Which orbitals need the T2′ condition

Example 1: the cation CH₃ClN⁺ (SMILES C=[NH+]Cl) with its N–Cl bond stretched to 2.75 Å, in the valence orbitals of 6-31G

The cation CH₃ClN⁺ (SMILES C=[NH+]Cl), with its N–Cl bond stretched from 1.72 to 2.75 Å. Its nuclei are fixed at these points, in Å:
C 0.123 −2.093 0
N −0.614 −1.065 0
Cl 0.253 1.545 0
H4 1.206 −2.008 0
H5 −0.314 −3.088 0
H6 −1.639 −1.15 0
We keep 18 electrons in 15 localized RHF/6-31G valence orbitals, freeze 14 core electrons and leave out everything beyond the span of the intrinsic atomic orbitals (built on a minimal ANO-RCC basis). Filled in Hartree–Fock: 1 = σ(C–N), 2 = πz(C–N), 3 = σ(C–H4), 4 = σ(C–H5), 5 = σ(N–Cl), 6 = σ(N–H6), 7 = s(Cl), 8 = p(Cl), 9 = pz(Cl). Empty: 10 = σ*(C–N), 11 = πz*(C–N), 12 = σ*(C–H4), 13 = σ*(C–H5), 14 = σ*(N–Cl), 15 = σ*(N–H6).

H is the Hamiltonian in these orbitals, defined by its integrals rounded to doubles, and E₀ is its lowest singlet energy, in this finite basis and not the continuum. Energies are in millihartree, measured from the Hartree–Fock energy, rounded to −553.02368 hartree. Hartree–Fock means the solution that our iterations reach, which need not be the lowest. Bounds are proved, rounding errors included, and other numbers are only computed. The bounds are rounded outwards, and the windows between them come from the printed numbers, as do percentages. A solve can stop short of its optimum, usually by under 0.1 millihartree, so two solves of the same program can differ slightly.

A lower bound L comes from a semidefinite program that writes H − L as a sum of squares, plus terms that vanish at this electron number and spin. The P, Q and G conditions supply the squares O†O in which O is a sum of terms a_p a_q (P), of terms a†_p a†_q (Q), or of terms a†_p a_q and a constant (G). The T2′ condition supplies (C + u)†(C + u) + (C + v)(C + v)†, whose three-body parts cancel. Here C is a sum of cubic terms a†_p a_q a_r, and u and v are sums of single annihilators. We use the doublet part of T2′, in which C has spin ½ and is a sum of terms E_pq a_r, where E_pq = a†_p↑ a_q↑ + a†_p↓ a_q↓. The dual program minimizes the energy over one- and two-electron density matrices that give the vanishing terms a zero mean and no allowed square a negative one. No real state need have these relaxed density matrices. A square's mean is a quadratic form in its coefficients, so each condition says that this form's matrix has no negative eigenvalue. To write it, we normal-order the terms with respect to Hartree–Fock, and count distinct products of spin-orbital operators as orthonormal.

An upper bound comes from a trial state, for which we try two or more choices of orbitals and starting point, suggested by a rough solve with T2′, and keep the most promising. Apart from the bound, we compute the state's second-order perturbation correction, from a random sample of its terms if there are too many to sum.

A selected-CI trial state of about 400,000 determinants in localized orbitals gives E₀ ≤ −216.3, and second-order perturbation theory would lower its energy by less than 0.01. P, Q and G give E₀ ≥ −274.8, so the window between the bounds is 58.5 wide.

The whole T2′ matrix has rows for 15³ = 3375 index triples pqr. It gives E₀ ≥ −219.9, a window of 3.6. To see which orbitals it needs, we now allow only the triples with at least two indices in a set A, and let u and v range over all orbitals. Each round tries adding each group of orbitals to A, and keeps the change that gains most. We stop once we have 94% of the whole matrix's gain or 70% of its triples, or when only one group is left. A group's change in occupation is the sum of |occupation − Hartree–Fock occupation| over its orbitals.
group | orbitals | change in occupation in the trial state | in the relaxed density matrices of P, Q and G
σ(C–N) | 1, 10 | 0.052 | 0.068
πz(C–N) | 2, 11 | 0.164 | 0.237
σ(C–H4) | 3, 12 | 0.054 | 0.080
σ(C–H5) | 4, 13 | 0.066 | 0.096
σ(N–Cl) | 5, 14 | 0.616 | 0.713
σ(N–H6) | 6, 15 | 0.118 | 0.139
s(Cl) | 7 | 0.005 | 0.004
p(Cl) | 8 | 0.002 | 0.021
pz(Cl) | 9 | 0.003 | 0.092

Before trying a change, we find the lowest and the fifth-lowest eigenvalue of the enlarged T2′ matrix at the present relaxed density matrices, in thousandths. A negative eigenvalue is a violation, and any above −0.05 is shown as 0. We also find the excess pair energy: how much lower the relaxed density matrices put the mean of H's double excitations ij → ab, from occupied to empty orbitals, than the trial state does. It counts the excitations whose four indices would contain an allowed triple for the first time. We leave it out where it is negligible for every change, and altogether if the relaxed one-electron density matrix, with either none or all of the triples, is far from the trial state's.

Round 1, with A empty.
change | new triples | lowest eigenvalue | fifth | excess pair energy
σ(C–N) | 164 | −3.6 | −1.8 | 11.9
πz(C–N) | 164 | −21.1 | −6.6 | 19.1
σ(C–H4) | 164 | −5.2 | −3.6 | 8.3
σ(C–H5) | 164 | −4.5 | −2.6 | 8.7
σ(N–Cl) | 164 | −0.3 | 0 | 3.5
σ(N–H6) | 164 | −5.6 | −2.2 | 6.0
s(Cl) | 43 | 0 | 0 | −0.3
p(Cl) | 43 | 0 | 0 | 0.4
pz(Cl) | 43 | 0 | 0 | 0.5
Gains (here and below, from the unrounded bounds), largest first: πz(C–N) 2.9, σ(C–H4) 1.5, σ(C–H5) 1.2, σ(N–H6) 0.95, σ(C–N) 0.81, σ(N–Cl) 0.01, s(Cl) 0.00, p(Cl) 0.00, pz(Cl) 0.00.
We add πz(C–N), which allows 2³ + 3·2²·13 = 164 triples and gives E₀ ≥ −271.8, a window of 55.5.

Round 2, with A = {2, 11}.
change | new triples | lowest eigenvalue | fifth | excess pair energy
σ(C–N) | 428 | −6.7 | −5.3 | 8.9
σ(C–H4) | 428 | −11.3 | −7.9 | 6.6
σ(C–H5) | 428 | −11.3 | −7.7 | 7.0
σ(N–Cl) | 428 | −18.8 | −10.9 | 0.7
σ(N–H6) | 428 | −8.7 | −7.4 | 5.7
s(Cl) | 187 | −1.7 | −0.2 | −0.3
p(Cl) | 187 | −2.2 | −0.8 | 0.3
pz(Cl) | 187 | −14.5 | −6.2 | 0.9
Gains, largest first: σ(C–H4) 7.0, σ(C–H5) 6.8, σ(C–N) 6.7, σ(N–H6) 6.5, σ(N–Cl) 3.9, pz(Cl) 0.52, s(Cl) 0.07, p(Cl) 0.03.
We add σ(C–H4), which allows 4³ + 3·4²·11 = 592 triples and gives E₀ ≥ −264.8, a window of 48.5.

Round 3, with A = {2, 3, 11, 12}.
change | new triples | lowest eigenvalue | fifth | excess pair energy
σ(C–N) | 596 | −9.5 | −6.8 | 10.5
σ(C–H5) | 596 | −12.0 | −8.0 | 8.0
σ(N–Cl) | 596 | −18.2 | −12.2 | 1.5
σ(N–H6) | 596 | −9.4 | −7.1 | 6.6
s(Cl) | 283 | −1.3 | −0.5 | −0.3
p(Cl) | 283 | −1.8 | −0.6 | 0.4
pz(Cl) | 283 | −13.4 | −5.4 | 0.8
Gains, largest first: σ(C–H5) 11.7, σ(C–N) 11.2, σ(N–H6) 9.0, σ(N–Cl) 6.9, pz(Cl) 0.61, s(Cl) 0.21, p(Cl) 0.08.
We add σ(C–H5), which allows 6³ + 3·6²·9 = 1188 triples and gives E₀ ≥ −253.1, a window of 36.8.

Round 4, with A = {2–4, 11–13}.
change | new triples | lowest eigenvalue | fifth | excess pair energy
σ(C–N) | 668 | −8.0 | −6.6 | 7.6
σ(N–Cl) | 668 | −15.5 | −9.5 | 1.4
σ(N–H6) | 668 | −10.8 | −7.4 | 6.9
s(Cl) | 331 | −1.2 | −0.4 | −0.2
p(Cl) | 331 | −2.3 | −0.6 | 0.4
pz(Cl) | 331 | −9.1 | −2.2 | 0.8
Gains, largest first: σ(C–N) 11.0, σ(N–H6) 10.9, σ(N–Cl) 8.9, pz(Cl) 0.61, s(Cl) 0.37, p(Cl) 0.12.
We add σ(C–N), which allows 8³ + 3·8²·7 = 1856 triples and gives E₀ ≥ −242.1, a window of 25.8.

Round 5, with A = {1–4, 10–13}.
change | new triples | lowest eigenvalue | fifth | excess pair energy
σ(N–Cl) | 644 | −13.8 | −8.3 | 0.2
σ(N–H6) | 644 | −10.5 | −6.2 | 6.8
s(Cl) | 331 | −0.9 | −0.5 | −0.1
p(Cl) | 331 | −2.8 | −1.0 | 0.4
pz(Cl) | 331 | −6.4 | −2.4 | 0.7
Gains, largest first: σ(N–H6) 12.6, σ(N–Cl) 11.5, pz(Cl) 0.56, s(Cl) 0.48, p(Cl) 0.17.
We add σ(N–H6), which allows 10³ + 3·10²·5 = 2500 triples and gives E₀ ≥ −229.5, a window of 13.2.

So 74% of the triples gain 45.3 of the possible 54.9, or 83%.

Example 2: the molecule CH₅ClNP (SMILES PCNCl) with its N–H9 bond stretched to 1.20 Å, in the valence orbitals of 6-31G

The definitions and methods carry over from above, with every symbol now referring to this example.

The molecule CH₅ClNP (SMILES PCNCl), with its N–H9 bond stretched from 1.02 to 1.20 Å. Its nuclei are fixed at these points, in Å:
P 0.053 −0.005 −2.185
C −0.111 0.635 −0.442
N 0.026 −0.482 0.449
Cl 0.045 0.013 2.144
H5 1.087 −0.881 −1.873
H6 −0.908 −1.009 −2.038
H7 −1.055 1.192 −0.345
H8 0.714 1.331 −0.265
H9 −0.918 −1.216 0.347
We keep 26 electrons in 21 localized RHF/6-31G valence orbitals, freeze 24 core electrons and leave out everything beyond the span of the intrinsic atomic orbitals (built on a minimal ANO-RCC basis). Filled in Hartree–Fock: 1 = sp(P), 2 = σ(P–C), 3 = σ(P–H5), 4 = σ(P–H6), 5 = σ(C–N), 6 = σ(C–H7), 7 = σ(C–H8), 8 = sp(N), 9 = σ(N–Cl), 10 = σ(N–H9), 11 = s(Cl), 12 = p(Cl), 13 = p′(Cl). Empty: 14 = σ*(P–C), 15 = σ*(P–H5), 16 = σ*(P–H6), 17 = σ*(C–N), 18 = σ*(C–H7), 19 = σ*(C–H8), 20 = σ*(N–Cl), 21 = σ*(N–H9).

Energies are in millihartree, measured from the Hartree–Fock energy, rounded to −895.22094 hartree.

A selected-CI trial state of about 1.8 million determinants in localized orbitals gives E₀ ≤ −199.3, and second-order perturbation theory would lower its energy by 0.18. P, Q and G give E₀ ≥ −261.2, so the window between the bounds is 61.9 wide.

The whole T2′ matrix has rows for 21³ = 9261 index triples pqr. It gives E₀ ≥ −201.1, a window of 1.8. To see which orbitals it needs, we now allow only the triples with at least one index in a set A, and let u and v range over all orbitals.
group | orbitals | change in occupation in the trial state | in the relaxed density matrices of P, Q and G
sp(P) | 1 | 0.013 | 0.031
σ(P–C) | 2, 14 | 0.065 | 0.095
σ(P–H5) | 3, 15 | 0.056 | 0.069
σ(P–H6) | 4, 16 | 0.056 | 0.070
σ(C–N) | 5, 17 | 0.055 | 0.078
σ(C–H7) | 6, 18 | 0.048 | 0.067
σ(C–H8) | 7, 19 | 0.048 | 0.066
sp(N) | 8 | 0.011 | 0.031
σ(N–Cl) | 9, 20 | 0.103 | 0.143
σ(N–H9) | 10, 21 | 0.084 | 0.103
s(Cl) | 11 | 0.005 | 0.005
p(Cl) | 12 | 0.001 | 0.003
p′(Cl) | 13 | 0.001 | 0.002

Round 1, with A empty.
change | new triples | lowest eigenvalue | fifth | excess pair energy
sp(P) | 1261 | −10.8 | −6.9 | 7.1
σ(P–C) | 2402 | −24.0 | −13.6 | 23.5
σ(P–H5) | 2402 | −17.8 | −10.5 | 9.2
σ(P–H6) | 2402 | −19.8 | −10.5 | 9.5
σ(C–N) | 2402 | −23.6 | −14.0 | 27.2
σ(C–H7) | 2402 | −22.0 | −14.2 | 18.4
σ(C–H8) | 2402 | −21.9 | −13.3 | 17.7
sp(N) | 1261 | −6.0 | −4.4 | 8.5
σ(N–Cl) | 2402 | −18.4 | −11.4 | 14.7
σ(N–H9) | 2402 | −23.3 | −12.3 | 13.7
s(Cl) | 1261 | −1.4 | −0.8 | 0.4
p(Cl) | 1261 | −1.0 | −0.7 | 0.5
p′(Cl) | 1261 | −1.0 | −0.7 | 0.3
Gains (here and below, from the unrounded bounds), largest first: σ(C–N) 16.4, σ(P–C) 14.0, σ(C–H7) 12.7, σ(C–H8) 12.4, σ(N–H9) 9.8, σ(N–Cl) 8.7, σ(P–H6) 6.8, σ(P–H5) 6.7, sp(P) 3.4, sp(N) 2.3, s(Cl) 0.62, p(Cl) 0.16, p′(Cl) 0.16.
We add σ(C–N), which allows 21³ − 19³ = 2402 triples and gives E₀ ≥ −244.7, a window of 45.4.

Round 2, with A = {5, 17}.
change | new triples | lowest eigenvalue | fifth | excess pair energy
sp(P) | 1027 | −10.4 | −6.9 | 5.7
σ(P–C) | 1946 | −19.8 | −11.1 | 12.8
σ(P–H5) | 1946 | −17.6 | −9.7 | 7.7
σ(P–H6) | 1946 | −20.2 | −9.8 | 8.1
σ(C–H7) | 1946 | −18.0 | −9.6 | 7.8
σ(C–H8) | 1946 | −17.9 | −9.7 | 7.7
sp(N) | 1027 | −7.4 | −4.3 | 3.2
σ(N–Cl) | 1946 | −15.7 | −8.5 | 6.9
σ(N–H9) | 1946 | −21.1 | −8.9 | 6.0
s(Cl) | 1027 | −1.6 | −0.9 | 0.3
p(Cl) | 1027 | −0.9 | −0.7 | 0.3
p′(Cl) | 1027 | −1.1 | −0.7 | 0.2
Gains, largest first: σ(P–C) 16.1, σ(C–H7) 12.4, σ(C–H8) 12.3, σ(N–Cl) 9.4, σ(N–H9) 8.9, σ(P–H6) 7.5, σ(P–H5) 7.4, sp(N) 5.0, sp(P) 4.8, s(Cl) 1.4, p(Cl) 0.55, p′(Cl) 0.55.
We add σ(P–C), which allows 21³ − 17³ = 4348 triples and gives E₀ ≥ −228.6, a window of 29.3.

Round 3, with A = {2, 5, 14, 17}.
change | new triples | lowest eigenvalue | fifth | excess pair energy
sp(P) | 817 | −8.3 | −4.5 | 2.1
σ(P–H5) | 1538 | −16.2 | −6.8 | 3.4
σ(P–H6) | 1538 | −17.0 | −6.9 | 3.5
σ(C–H7) | 1538 | −12.6 | −5.1 | 3.9
σ(C–H8) | 1538 | −12.5 | −5.2 | 3.8
sp(N) | 817 | −6.5 | −3.8 | 2.7
σ(N–Cl) | 1538 | −17.9 | −7.5 | 4.9
σ(N–H9) | 1538 | −19.5 | −8.1 | 4.9
s(Cl) | 817 | −1.5 | −0.9 | 0.3
p(Cl) | 817 | −0.9 | −0.6 | 0.2
p′(Cl) | 817 | −1.0 | −0.6 | 0.2
Gains, largest first: σ(N–Cl) 8.6, σ(N–H9) 8.2, σ(C–H7) 7.3, σ(C–H8) 7.2, σ(P–H6) 6.2, σ(P–H5) 6.0, sp(N) 4.5, sp(P) 4.1, s(Cl) 1.5, p′(Cl) 0.49, p(Cl) 0.48.
We add σ(N–Cl), which allows 21³ − 15³ = 5886 triples and gives E₀ ≥ −220.0, a window of 20.7.

Round 4, with A = {2, 5, 9, 14, 17, 20}.
change | new triples | lowest eigenvalue | fifth | excess pair energy
sp(P) | 631 | −7.2 | −4.3 | 1.6
σ(P–H5) | 1178 | −14.2 | −6.2 | 2.9
σ(P–H6) | 1178 | −14.7 | −6.2 | 3.1
σ(C–H7) | 1178 | −9.8 | −4.4 | 3.0
σ(C–H8) | 1178 | −10.0 | −4.5 | 2.9
sp(N) | 631 | −2.9 | −1.5 | 1.1
σ(N–H9) | 1178 | −14.2 | −3.9 | 2.3
s(Cl) | 631 | −0.2 | −0.1 | 0.0
p(Cl) | 631 | −0.4 | −0.2 | 0.0
p′(Cl) | 631 | −0.3 | −0.2 | 0.0
Gains, largest first: σ(C–H8) 6.4, σ(C–H7) 6.4, σ(P–H6) 5.8, σ(P–H5) 5.6, σ(N–H9) 4.9, sp(P) 3.8, sp(N) 2.0, p(Cl) 0.24, p′(Cl) 0.16, s(Cl) 0.09.
We add σ(C–H8), which allows 21³ − 13³ = 7064 triples and gives E₀ ≥ −213.6, a window of 14.3.

So 76% of the triples gain 47.6 of the possible 60.1, or 79%.

Example 3: glycolonitrile with its C2–C3 bond stretched to 2.00 Å, in the valence orbitals of 6-31G

The definitions and methods carry over from above, with every symbol now referring to this example.

Glycolonitrile (C₂H₃NO, SMILES OCC#N, with its heavy atoms numbered from the left), with its C2–C3 bond stretched from 1.45 to 2.00 Å. Its nuclei are fixed at these points, in Å:
O 0.094 −0.373 −1.72
C2 −0.045 0.668 −0.783
C3 0.017 0.026 1.11
N 0.026 −0.385 2.176
H5 −0.56 −1.06 −1.545
H6 −0.99 1.22 −0.927
H7 0.792 1.353 −0.956
We keep 22 electrons in 19 localized RHF/6-31G valence orbitals, freeze 8 core electrons and leave out everything beyond the span of the intrinsic atomic orbitals (built on a minimal ANO-RCC basis). Filled in Hartree–Fock: 1 = sp(O), 2 = p(O), 3 = σ(O–C2), 4 = σ(O–H5), 5 = σ(C2–C3), 6 = σ(C2–H6), 7 = σ(C2–H7), 8 = σ(C3–N), 9 = π(C3–N), 10 = π′(C3–N), 11 = sp(N). Empty: 12 = σ*(O–C2), 13 = σ*(O–H5), 14 = σ*(C2–C3), 15 = σ*(C2–H6), 16 = σ*(C2–H7), 17 = σ*(C3–N), 18 = π*(C3–N), 19 = π*′(C3–N).

Energies are in millihartree, measured from the Hartree–Fock energy, rounded to −206.59421 hartree.

A selected-CI trial state of about 500,000 determinants in localized orbitals gives E₀ ≤ −269.3, and second-order perturbation theory would lower its energy by 0.45. P, Q and G give E₀ ≥ −334.3, so the window between the bounds is 65.0 wide.

The whole T2′ matrix has rows for 19³ = 6859 index triples pqr. It gives E₀ ≥ −272.6, a window of 3.3. To see which orbitals it needs, we now allow only the triples with at least one index in a set A, and let u and v range over all orbitals.
group | orbitals | change in occupation in the trial state | in the relaxed density matrices of P, Q and G
sp(O) | 1 | 0.007 | 0.014
p(O) | 2 | 0.009 | 0.020
σ(O–C2) | 3, 12 | 0.062 | 0.083
σ(O–H5) | 4, 13 | 0.046 | 0.058
σ(C2–C3) | 5, 14 | 0.138 | 0.203
σ(C2–H6) | 6, 15 | 0.050 | 0.070
σ(C2–H7) | 7, 16 | 0.048 | 0.069
σ(C3–N) | 8, 17 | 0.033 | 0.043
π(C3–N) | 9, 18 | 0.143 | 0.179
π′(C3–N) | 10, 19 | 0.143 | 0.179
sp(N) | 11 | 0.014 | 0.029

Round 1, with A empty.
change | new triples | lowest eigenvalue | fifth | excess pair energy
sp(O) | 1027 | −2.4 | −1.7 | 4.0
p(O) | 1027 | −3.4 | −2.3 | 4.9
σ(O–C2) | 1946 | −18.6 | −12.1 | 19.0
σ(O–H5) | 1946 | −23.7 | −8.2 | 7.4
σ(C2–C3) | 1946 | −33.5 | −17.6 | 29.1
σ(C2–H6) | 1946 | −20.3 | −12.8 | 16.3
σ(C2–H7) | 1946 | −22.4 | −13.1 | 15.9
σ(C3–N) | 1946 | −13.9 | −7.4 | 13.1
π(C3–N) | 1946 | −31.0 | −18.1 | 16.2
π′(C3–N) | 1946 | −32.6 | −18.4 | 16.1
sp(N) | 1027 | −8.9 | −6.0 | 6.7
Gains (here and below, from the unrounded bounds), largest first: σ(C2–C3) 18.5, π′(C3–N) 13.9, π(C3–N) 13.8, σ(O–C2) 12.7, σ(C2–H6) 12.3, σ(C3–N) 12.3, σ(C2–H7) 12.1, σ(O–H5) 6.4, sp(N) 3.1, sp(O) 1.1, p(O) 1.1.
We add σ(C2–C3), which allows 19³ − 17³ = 1946 triples and gives E₀ ≥ −315.8, a window of 46.5.

Round 2, with A = {5, 14}.
change | new triples | lowest eigenvalue | fifth | excess pair energy
sp(O) | 817 | −3.5 | −2.6 | 2.2
p(O) | 817 | −5.0 | −3.0 | 2.0
σ(O–C2) | 1538 | −16.7 | −10.2 | 10.0
σ(O–H5) | 1538 | −22.2 | −7.3 | 5.2
σ(C2–H6) | 1538 | −17.4 | −10.5 | 7.6
σ(C2–H7) | 1538 | −18.3 | −10.5 | 7.3
σ(C3–N) | 1538 | −12.0 | −5.3 | 7.5
π(C3–N) | 1538 | −24.6 | −8.3 | 8.3
π′(C3–N) | 1538 | −26.2 | −8.4 | 8.2
sp(N) | 817 | −12.0 | −4.7 | 3.6
Gains, largest first: σ(O–C2) 16.0, σ(C2–H6) 13.5, σ(C2–H7) 13.1, σ(C3–N) 11.3, π(C3–N) 9.8, π′(C3–N) 9.7, σ(O–H5) 6.9, sp(N) 4.7, p(O) 3.8, sp(O) 3.4.
We add σ(O–C2), which allows 19³ − 15³ = 3484 triples and gives E₀ ≥ −299.8, a window of 30.5.

Round 3, with A = {3, 5, 12, 14}.
change | new triples | lowest eigenvalue | fifth | excess pair energy
sp(O) | 631 | −1.5 | −0.9 | 0.6
p(O) | 631 | −2.0 | −1.3 | 0.7
σ(O–H5) | 1178 | −14.1 | −3.4 | 1.9
σ(C2–H6) | 1178 | −9.8 | −5.1 | 2.8
σ(C2–H7) | 1178 | −10.4 | −5.0 | 2.6
σ(C3–N) | 1178 | −9.3 | −4.7 | 7.0
π(C3–N) | 1178 | −20.3 | −7.2 | 7.9
π′(C3–N) | 1178 | −21.5 | −7.3 | 7.9
sp(N) | 631 | −9.7 | −4.3 | 3.4
Gains, largest first: σ(C3–N) 10.4, π(C3–N) 8.7, π′(C3–N) 8.7, σ(C2–H6) 7.4, σ(C2–H7) 7.3, sp(N) 4.5, σ(O–H5) 4.0, sp(O) 1.7, p(O) 1.5.
We add σ(C3–N), which allows 19³ − 13³ = 4662 triples and gives E₀ ≥ −289.4, a window of 20.1.

Round 4, with A = {3, 5, 8, 12, 14, 17}.
change | new triples | lowest eigenvalue | fifth | excess pair energy
sp(O) | 469 | −1.3 | −0.8 | 0.6
p(O) | 469 | −1.5 | −0.8 | 0.6
σ(O–H5) | 866 | −9.4 | −2.5 | 1.8
σ(C2–H6) | 866 | −8.5 | −4.5 | 2.6
σ(C2–H7) | 866 | −9.0 | −4.4 | 2.4
π(C3–N) | 866 | −8.7 | −3.1 | 5.1
π′(C3–N) | 866 | −9.2 | −3.2 | 5.0
sp(N) | 469 | −6.7 | −2.7 | 1.1
Gains, largest first: σ(C2–H6) 6.7, σ(C2–H7) 6.6, π(C3–N) 4.2, π′(C3–N) 4.2, σ(O–H5) 3.6, sp(N) 2.6, sp(O) 1.6, p(O) 1.3.
We add σ(C2–H6), which allows 19³ − 11³ = 5528 triples and gives E₀ ≥ −282.7, a window of 13.4.

So 81% of the triples gain 51.6 of the possible 61.7, or 84%.

Example 4: formyl cyanide with its C2–C3 bond stretched to 2.35 Å, in the valence orbitals of 6-31G

The definitions and methods carry over from above, with every symbol now referring to this example.

Formyl cyanide (C₂HNO, SMILES O=CC#N, with its heavy atoms numbered from the left), with its C2–C3 bond stretched from 1.45 to 2.35 Å. Its nuclei are fixed at these points, in Å:
O −0.282 −1.981 0
C2 0.5 −1.077 0
C3 −0.057 1.206 0
N −0.286 2.328 0
H 1.599 −1.225 0
We keep 20 electrons in 17 localized RHF/6-31G valence orbitals, freeze 8 core electrons and leave out everything beyond the span of the intrinsic atomic orbitals (built on a minimal ANO-RCC basis). Filled in Hartree–Fock: 1 = sp(O), 2 = σ(O–C2), 3 = π(O–C2), 4 = πz(O–C2), 5 = σ(C2–C3), 6 = σ(C2–H), 7 = σ(C3–N), 8 = π(C3–N), 9 = πz(C3–N), 10 = sp(N). Empty: 11 = πz*(O–C2), 12 = σ*(O–C2), 13 = σ*(O–C2–C3), 14 = σ*(C2–H), 15 = σ*(C3–N), 16 = π*(C3–N), 17 = πz*(C3–N).

Energies are in millihartree, measured from the Hartree–Fock energy, rounded to −205.34993 hartree.

A selected-CI trial state of about 500,000 determinants in localized orbitals gives E₀ ≤ −306.4, and second-order perturbation theory would lower its energy by 0.23. P, Q and G give E₀ ≥ −379.9, so the window between the bounds is 73.5 wide.

The whole T2′ matrix has rows for 17³ = 4913 index triples pqr. It gives E₀ ≥ −310.9, a window of 4.5. To see which orbitals it needs, we now allow only the triples with at least two indices in a set A, and let u and v range over all orbitals.
group | orbitals | change in occupation in the trial state | in the relaxed density matrices of P, Q and G
sp(O) | 1 | 0.005 | 0.009
σ(O–C2) | 2, 12 | 0.046 | 0.059
π(O–C2) | 3, 4, 11 | 0.210 | 0.316
σ(C2–C3) | 5 | 0.103 | 0.131
σ(C2–H) | 6, 14 | 0.062 | 0.099
σ(C3–N) | 7, 15 | 0.035 | 0.047
π(C3–N) | 8, 9, 16, 17 | 0.297 | 0.396
sp(N) | 10 | 0.019 | 0.043
σ(O–C2–C3) | 13 | 0.143 | 0.210

Round 1, with A empty.
change | new triples | lowest eigenvalue | fifth | excess pair energy
sp(O) | 49 | 0 | 0 | 0.9
σ(O–C2) | 188 | −2.9 | −1.4 | 7.1
π(O–C2) | 405 | −12.1 | −5.2 | 15.5
σ(C2–C3) | 49 | −0.8 | 0 | 6.7
σ(C2–H) | 188 | −7.0 | −5.0 | 9.8
σ(C3–N) | 188 | −3.1 | −1.1 | 9.6
π(C3–N) | 688 | −20.0 | −17.1 | 27.0
sp(N) | 49 | 0 | 0 | 3.1
σ(O–C2–C3) | 49 | 0 | 0 | 6.9
Gains (here and below, from the unrounded bounds), largest first: π(C3–N) 12.2, π(O–C2) 2.5, σ(C2–H) 1.7, σ(C3–N) 0.44, σ(O–C2) 0.43, sp(O) 0.00, σ(C2–C3) 0.00, sp(N) 0.00, σ(O–C2–C3) 0.00.
We add π(C3–N), which allows 4³ + 3·4²·13 = 688 triples and gives E₀ ≥ −367.7, a window of 61.3.

Round 2, with A = {8, 9, 16, 17}.
change | new triples | lowest eigenvalue | fifth | excess pair energy
sp(O) | 337 | −0.6 | −0.4 | 1.0
σ(O–C2) | 716 | −5.1 | −3.9 | 7.6
π(O–C2) | 1125 | −17.7 | −10.2 | 17.7
σ(C2–C3) | 337 | −9.6 | −7.2 | 5.0
σ(C2–H) | 716 | −11.1 | −6.6 | 10.5
σ(C3–N) | 716 | −6.8 | −4.8 | 4.9
sp(N) | 337 | −2.6 | −1.4 | 0.7
σ(O–C2–C3) | 337 | −10.4 | −2.7 | 8.5
Gains, largest first: σ(C3–N) 7.4, π(O–C2) 6.1, σ(C2–C3) 3.5, σ(C2–H) 3.4, σ(O–C2–C3) 2.7, sp(N) 1.8, σ(O–C2) 1.4, sp(O) 0.08.
We add σ(C3–N), which allows 6³ + 3·6²·11 = 1404 triples and gives E₀ ≥ −360.3, a window of 53.9.

Round 3, with A = {7–9, 15–17}.
change | new triples | lowest eigenvalue | fifth | excess pair energy
sp(O) | 409 | −1.0 | −0.6 | 1.0
σ(O–C2) | 836 | −4.9 | −3.4 | 7.6
π(O–C2) | 1269 | −18.0 | −10.7 | 17.9
σ(C2–C3) | 409 | −9.5 | −6.8 | 5.2
σ(C2–H) | 836 | −11.4 | −6.9 | 10.8
sp(N) | 409 | −2.6 | −1.7 | 0.8
σ(O–C2–C3) | 409 | −9.9 | −3.8 | 9.1
Gains, largest first: π(O–C2) 6.5, σ(C2–C3) 5.6, σ(O–C2–C3) 4.4, σ(C2–H) 4.1, sp(N) 2.7, σ(O–C2) 1.7, sp(O) 0.16.
We add π(O–C2), which allows 9³ + 3·9²·8 = 2673 triples and gives E₀ ≥ −353.8, a window of 47.4.

Round 4, with A = {3, 4, 7–9, 11, 15–17}.
change | new triples | lowest eigenvalue | fifth | excess pair energy
sp(O) | 427 | −1.6 | −0.9 | 1.2
σ(O–C2) | 836 | −7.0 | −5.4 | 7.1
σ(C2–C3) | 427 | −10.2 | −6.8 | 3.6
σ(C2–H) | 836 | −11.3 | −9.4 | 8.5
sp(N) | 427 | −3.0 | −1.6 | 0.6
σ(O–C2–C3) | 427 | −10.2 | −4.6 | 6.1
Gains, largest first: σ(C2–H) 12.2, σ(O–C2) 8.4, σ(C2–C3) 8.3, σ(O–C2–C3) 7.5, sp(N) 3.4, sp(O) 1.0.
We add σ(C2–H), which allows 11³ + 3·11²·6 = 3509 triples and gives E₀ ≥ −341.6, a window of 35.2.

So 71% of the triples gain 38.3 of the possible 69.0, or 56%.